Free energy of a lattice gas with plaquette interactions

Each site of the infinite square lattice is empty (0) or occupied (1). Every 2×2 block has Boltzmann weight 1 with no particle, one particle or just a diagonal pair; 2 with just an adjacent pair or four particles; and is otherwise forbidden. Bound κ = lim Z^(1/N), where Z sums these weights on a rectangle of N sites with free boundaries. The free energy per site is −kT ln κ.

Bounds are rounded outwards (lower ones down, upper ones up). Gaps and percentages come from the printed numbers.

Let λₙ and μₙ be the growth factors of Z per row on an open strip and on a cylinder, with rows of n sites. Building Z column by column instead uses a matrix S that is symmetric, because the weights are mirror symmetric. Rayleigh's principle for S, with half of a strip as trial vector, gives κ^(n−m) ≥ λₙ/λₘ for odd m < n, and tr Sⁿ gives κⁿ ≤ μₙ for even n (Calkin–Wilf).

Each growth factor is the top eigenvalue of a transfer matrix T. Rows equivalent under spatial symmetry form one class. Entry (i, j) sums the weights of all rows of class j that can follow one of class i. Rows that are forbidden, or that nothing can follow, are left out.

Strip of 1, on 0, 1: T = [1 1; 1 1], so λ₁ = 2.
Strip of 2, on 00, 01, 11: T = [1 2 2; 1 3 0; 2 0 2] has the characteristic factor x³ − 6x² + 5x + 10, so λ₂ ≈ 4.2924.
Cylinder of 2, joined both ways round, on 00, 01, 11: T = [1 2 4; 1 5 0; 4 0 4] has the characteristic factor x³ − 10x² + 11x + 68, so μ₂ ≈ 7.1044.
Strip of 3, on 000, 001, 010, 011, 101, 111: T = [1 2 1 4 1 4; 1 3 1 2 2 0; 1 2 4 0 1 0; 2 2 0 4 0 0; 1 4 1 0 4 0; 4 0 0 0 0 4] maps (28, 20, 17, 18, 23, 21) to (264, 187, 159, 168, 217, 196), so 168/18 ≤ λ₃ ≤ 217/23. Numerically, λ₃ ≈ 9.3758.
Cylinder of 3, on 000, 001, 011, 111: T = [1 3 6 8; 1 6 2 0; 2 2 8 0; 8 0 0 8] maps (46, 10, 18, 59) to (656, 142, 256, 840), so 142/10 ≤ μ₃ ≤ 656/46. Numerically, μ₃ ≈ 14.241.
Strip of 4, on 0000, 0001, 0010, 0011, 0101, 0110, 0111, 1001, 1011, 1111: T = [1 2 2 4 2 2 8 1 4 8; 1 3 2 2 3 2 4 2 4 0; 1 2 5 2 5 0 0 1 2 0; 2 2 2 8 0 0 0 0 4 0; 1 3 5 0 9 0 0 2 0 0; 2 4 0 0 0 8 0 2 0 0; 4 4 0 0 0 0 8 0 0 0; 1 4 2 0 4 2 0 4 0 0; 2 4 2 4 0 0 0 0 8 0; 8 0 0 0 0 0 0 0 0 8] maps (39, 26, 21, 22, 23, 18, 21, 19, 25, 25) to (790, 530, 424, 448, 467, 364, 428, 389, 512, 512), so 424/21 ≤ λ₄ ≤ 512/25. Numerically, λ₄ ≈ 20.351.
Cylinder of 4, on 0000, 0001, 0011, 0101, 0111, 1111: T = [1 4 8 2 16 16; 1 7 4 5 4 0; 2 4 12 0 0 0; 1 10 0 17 0 0; 4 4 0 0 16 0; 16 0 0 0 0 16] maps (36, 7, 6, 9, 13, 44) to (1042, 206, 172, 259, 380, 1280), so 172/6 ≤ μ₄ ≤ 206/7. Numerically, μ₄ ≈ 29.060.
Cylinder of 6, on 000000, 000001, 000011, 000101, 000111, 001001, 001011, 001111, 010101, 010111, 011011, 011111, 111111: T = [1 6 12 6 24 3 24 48 2 24 12 96 64; 1 9 8 12 12 6 28 16 5 24 4 16 0; 2 8 20 4 16 2 24 16 0 0 16 0 0; 1 12 4 27 4 9 20 0 17 4 0 0 0; 4 12 16 4 32 0 0 0 0 16 0 0 0; 1 12 4 18 0 18 8 0 8 0 4 0 0; 2 14 12 10 0 2 44 0 0 0 0 0 0; 8 16 16 0 0 0 0 32 0 0 0 0 0; 1 15 0 51 0 12 0 0 65 0 0 0 0; 4 24 0 4 16 0 0 0 0 64 0 0 0; 4 8 32 0 0 4 0 0 0 0 64 0 0; 16 16 0 0 0 0 0 0 0 0 0 64 0; 64 0 0 0 0 0 0 0 0 0 0 0 64] maps (62, 12, 8, 7, 8, 5, 6, 9, 11, 12, 10, 20, 67) to (7693, 1459, 994, 859, 996, 630, 732, 1104, 1374, 1460, 1260, 2464, 8256), so 1459/12 ≤ μ₆ ≤ 1260/10. Numerically, μ₆ ≈ 123.36.

Each eigenvalue lies between a Rayleigh quotient and the largest ratio (Tv)ᵢ/vᵢ of a positive vector (Collatz–Wielandt), and what follows uses those enclosures unrounded, or the exact values. The table skips some odd n, takes the best m, and gives the least gap so far in ln κ over the estimated entropy, Δ ≈ 0.37 per site.
n | m | κ ≥ | κ ≤ | gap/Δ | time
2 | 1 | 2.1462 | 2.6655 | 59% | <0.01 s
3 | 1 | 2.1651 | – | 56% | <0.01 s
4 | 3 | 2.1705 | 2.3218 | 18% | <0.01 s
5 | 3 | 2.1744 | – | 18% | <0.01 s
6 | 5 | 2.1751 | 2.2312 | 6.9% | <0.01 s
8 | 7 | 2.1761 | 2.1957 | 2.4% | <0.01 s
10 | 9 | 2.1764 | 2.1827 | 0.78% | 0.02 s
12 | 11 | 2.1765 | 2.1786 | 0.26% | 0.05 s
14 | 13 | 2.17653 | 2.17725 | 0.089% | 0.2 s
16 | 15 | 2.17654 | 2.17682 | 0.035% | 0.6 s

Parity matters here: λ₃/λ₂ = 2.1843 exceeds κ.

Altogether 0.77773 ≤ ln κ ≤ 0.77787. Averaging each interaction independently, like Pauling, gives κ ≈ 2 × 17/16 = 2.1250, whose logarithm lies 6.5% of Δ below the lower bound.